Casimir bounds for Fe₈ as a cubane with a dangling site on each vertex

All 8 sites are Fe³⁺ (s = 5/2). H = Σ J Sᵢ·Sⱼ over 10 bonds (model values, cm⁻¹):
J = 50 on 1–5, 2–6, 3–7, 4–8
J = 40 on 1–2, 3–4
J = 20 on 1–3, 1–4, 2–3, 2–4
Bound E₀, the lowest of its 1,679,616 energies, by splitting H into solvable pieces.

Bounds are rounded outwards (lower ones down, upper ones up). Gaps, the slack and its shares come from the printed numbers.

If H is a sum of pieces, E₀ is at least the sum of their lowest eigenvalues. S(A) sums the spins on the sites A, so S(A)² = Σ s(s+1) + 2Σ Sᵢ·Sⱼ. Two such spins of sizes a and b, coupled to c (written a ⊗ b → c), have S(A)·S(B) = [c(c+1) − a(a+1) − b(b+1)]/2. Images are under the 8 symmetries generated by (3 4)(7 8), (1 2)(5 6) and (1 3)(2 4)(5 7)(6 8).

Minimizing each bond, E₀ ≥ −2×40×(5/2)×(5/2 + 1) − 4×20×(5/2)×(5/2 + 1) − 4×50×(5/2)×(5/2 + 1) = −3150. That would need S₁·S(2,3,4,5) = −4×8.75 = −35, below its minimum −27.5.

A star is a site with some of its neighbours. A linear program shares the couplings among stars:
  10 S₁·S(2,3,5) ≥ −10×(5/2)×(15/2 + 1) = −212.5 [8 images]
  30 S₁·S₅ ≥ −30×(5/2)×(5/2 + 1) = −262.5; likewise S₂·S₆, S₃·S₇ and S₄·S₈
Pairs in several pieces get their full J: 4×10 = 40 on 1–2; 2×10 = 20 on 1–3; 30 + 2×10 = 50 on 1–5 (and pairs equivalent by symmetry). So E₀ ≥ −8×212.5 − 4×262.5 = −2750. No weights do better: ⟨Sᵢ·Sⱼ⟩ = −6.25 on 1–2, 1–3, 1–4, 2–3, 2–4, 3–4; −8.75 on 1–5, 2–6, 3–7, 4–8 obeys all such inequalities at this energy. But it makes S(1,2,3,4)² = 35 + 2×(−6×6.25) = −40, below its minimum 0.

Adding triangles and tetrahedra:
  10 S(1,2,3,4)² ≥ 0
  10 S₁·S(2,5) ≥ −10×(5/2)×(5 + 1) = −150; likewise S₂·S(1,6), S₃·S(4,7) and S₄·S(3,8)
  40 S₁·S₅ ≥ −40×(5/2)×(5/2 + 1) = −350; likewise S₂·S₆, S₃·S₇ and S₄·S₈
Pairs in several pieces get their full J: 20 + 2×10 = 40 on 1–2; 40 + 10 = 50 on 1–5 (and pairs equivalent by symmetry). Subtract the squares' s(s+1) terms, 40×8.75 = 350. So E₀ ≥ −4×150 − 4×350 − 350 = −2350. Bicliques such as S(1,2)·S(3,4) gain nothing.

S(A)², S(B)² and S(A)·S(B) commute, so mixed pieces are solvable too, bonded or not:
  5.8 S₁·S(2,3,4,5) + 1.2 S(2,3,4,5)² is least at 5/2 ⊗ 6 → 7/2: 5.8×(−17.5) + 1.2×42 = −51.1 [4 images]
  −2.4 S₅·S(2,3,4) + 0.9 S(2,3,4)² is least at 5/2 ⊗ 5/2 → 5: −2.4×6.25 + 0.9×8.75 = −7.125 [4 images]
  10 S₁·S(2,5) ≥ −10×(5/2)×(5 + 1) = −150; likewise S₂·S(1,6), S₃·S(4,7) and S₄·S(3,8)
  34.2 S₁·S₅ ≥ −34.2×(5/2)×(5/2 + 1) = −299.25; likewise S₂·S₆, S₃·S₇ and S₄·S₈
Pairs in several pieces get their full J: 2×10 + 2×5.8 + 2×2.4 + 2×1.8 = 40 on 1–2; 2×5.8 + 2×2.4 + 2×1.8 = 20 on 1–3; 34.2 + 10 + 5.8 = 50 on 1–5; 2.4 − 2.4 = 0 on 1–6, 1–7 (and pairs equivalent by symmetry). Subtract the squares' s(s+1) terms, 30×8.75 = 262.5. So E₀ ≥ −4×51.1 − 4×7.125 − 4×150 − 4×299.25 − 262.5 = −2292.4.

Any state's mean energy bounds E₀ from above. A collinear state with 2, 4, 5, 7 down frustrates 1–3, 2–4 and gives −4×312.5 − 2×250 − 2×125 + 2×125 = −1750. In a coupled state Sᵢ acts as gᵢS(A) (projection theorem), with g = 1 at first. Joining A to B adds the energy K times the product S(A)·S(B), where K = Σ J gᵢgⱼ over the bonds between them:
  Align S(1,6) to 5: g = 1/2.
  Align S(2,5) to 5: g = 1/2.
  Align S(3,8) to 5: g = 1/2.
  Align S(4,7) to 5: g = 1/2.
  S(3,8) with S(4,7), 5 ⊗ 5 → 0: product (0 − 30 − 30)/2 = −30, K = 40×(1/2)×(1/2) + 2×50×(1/2)×(1/2) = 35, energy −1050.
  S(1,6) with S(2,5), 5 ⊗ 5 → 0: product (0 − 30 − 30)/2 = −30, K = 40×(1/2)×(1/2) + 2×50×(1/2)×(1/2) = 35, energy −1050.
So E₀ ≤ −2×1050 = −2100, with S = 0.

method | certified E₀ | relative gap to −2148.6
10 bonds | ≥ −3150.0 | 47%
+ 44 stars | ≥ −2750.0 | 28%
+ 5 triangles and tetrahedra | ≥ −2350.0 | 9.4%
+ 3 bicliques | ≥ −2350.0 | 9.4%
16 pieces as above | ≥ −2292.4 | 6.7%
best mixed pieces found (<0.1 s) | ≥ −2291.7 | 6.7%
SDP, ⟨O†O⟩ ≥ 0 for O linear in the spins (7 moments, <0.1 s) | ≥ −2450.1 | 14%
SDP, O quadratic (78 moments, 0.1 s) | ≥ −2155.8 | 0.34%
collinear | ≤ −1750.0 | 19%
coupled | ≤ −2100.0 | 2.3%
matrix-product state (80 multiplets kept, S = 0, 2 s) | ≤ −2148.6 | 0

Uncertified ⟨Sᵢ·Sⱼ⟩, averaged over images, in the matrix-product state (coupled state in brackets): −6.44 (−7.50) on 1–2, −0.20 (0.00) on 1–3, −8.09 (−7.50) on 1–5. The last split's slack, −2148.6 + 2292.4 = 143.8, divides among its pieces by how far their means in that state (from unrounded correlations) exceed their minima:
piece | mean | minimum | share with images
34.2 S₁·S₅ | −276.6 | −299.25 | 63%
5.8 S₁·S(2,3,4,5) + 1.2 S(2,3,4,5)² | −46.2 | −51.1 | 14%
10 S₁·S(2,5) | −145.3 | −150 | 13%
−2.4 S₅·S(2,3,4) + 0.9 S(2,3,4)² | −3.5 | −7.125 | 10%